Proving the ground-state spin of a seven-site cluster with 14 bonds as a site energy varies

The seven sites have one orbital each, and the 14 bonds are 1–2–…–7, 1–3, 1–4, 1–6, 1–7, 2–4, 2–5, 2–6 and 4–6. The Hamiltonian is H = −t Σ hᵢⱼ + U Σ nᵢ↑nᵢ↓, where hᵢⱼ = Σσ (c†ᵢσ cⱼσ + h.c.) hops along a bond. Here t = 1 and U = 8, so energies are in units of t.

Let H(λ) be this Hamiltonian with the energy of site 7 raised by λ. E(S) is the finite model's lowest energy with four electrons and total spin S. Which spin is lowest at each point of 1.5 ≤ λ ≤ 4?

Lower bounds are rounded down, intervals where the spin is proved are rounded inwards, and those that contain a crossing outwards. Percentages come from the printed intervals.

Values on a grid prove nothing in between, but each E is a minimum of functions linear in λ, and so is concave. It therefore lies above the chord through any two lower bounds, between their points, and below the straight line ⟨H(λ)⟩ of any one trial state, whose slope is that state's occupation of the shifted sites. The lower bounds below come from verified Cholesky factorizations (the numbers of multiplets are 196 for S = 0 and 210 for S = 1; 0.2 s in all), and the lines from the lowest state at each point, rounded upwards.

λ | E(0) ≥ | line above E(0) | E(1) ≥ | line above E(1) | other spins ≥
1.5 | −7.2401 | −7.5201 + 0.1868λ | −7.4278 | −8.0267 + 0.3994λ | −4.0801
2.5 | −7.1067 | −7.3446 + 0.0952λ | −7.1203 | −7.6945 + 0.2298λ | −3.8645
2.65 | −7.0930 | −7.3251 + 0.0877λ | −7.0873 | −7.6476 + 0.2115λ | −3.8410
4 | −7.0060 | −7.1965 + 0.0477λ | −6.8819 | −7.3134 + 0.108λ | −3.6910

The lines above E(0) from λ = 2.65 and 4 meet at λ ≈ 3.215, at a height of −7.0431. The nearest rival chord, under E(1), is at −7.0013 there and clears both ends too, so S = 0 on that whole interval. Between λ = 2.5 and 2.65, the chord under E(0) minus the line −7.6945 + 0.2298λ above E(1) goes from 0.0133 to −0.00747, which gives S = 1 from 2.5 up to 2.596. Between λ = 2.65 and 2.5, the chord under E(1) minus the line −7.3251 + 0.0877λ above E(0) goes from 0.005395 to −0.01445, which gives S = 0 from 2.65 down to 2.610. The points were chosen one at a time, each near the middle of a long stretch that was still open. Using every interval's chords and the lines from its two ends, they decide this much:

point added | proved | share of the range left open
1.5 and 4 | S = 1 on (1.5, 2.11); S = 0 on (3.28, 4) | 47%
2.5 | S = 1 on (1.5, 2.58); S = 0 on (2.72, 4) | 5.6%
2.65 | S = 1 on (1.5, 2.601); S = 0 on (2.61, 4) | 0.36%

The triplet and the singlet cross somewhere in 2.601 ≤ λ ≤ 2.610. At λ = 2.65 their lines' slopes are 0.2115 and 0.0877, so raising λ favours the singlet.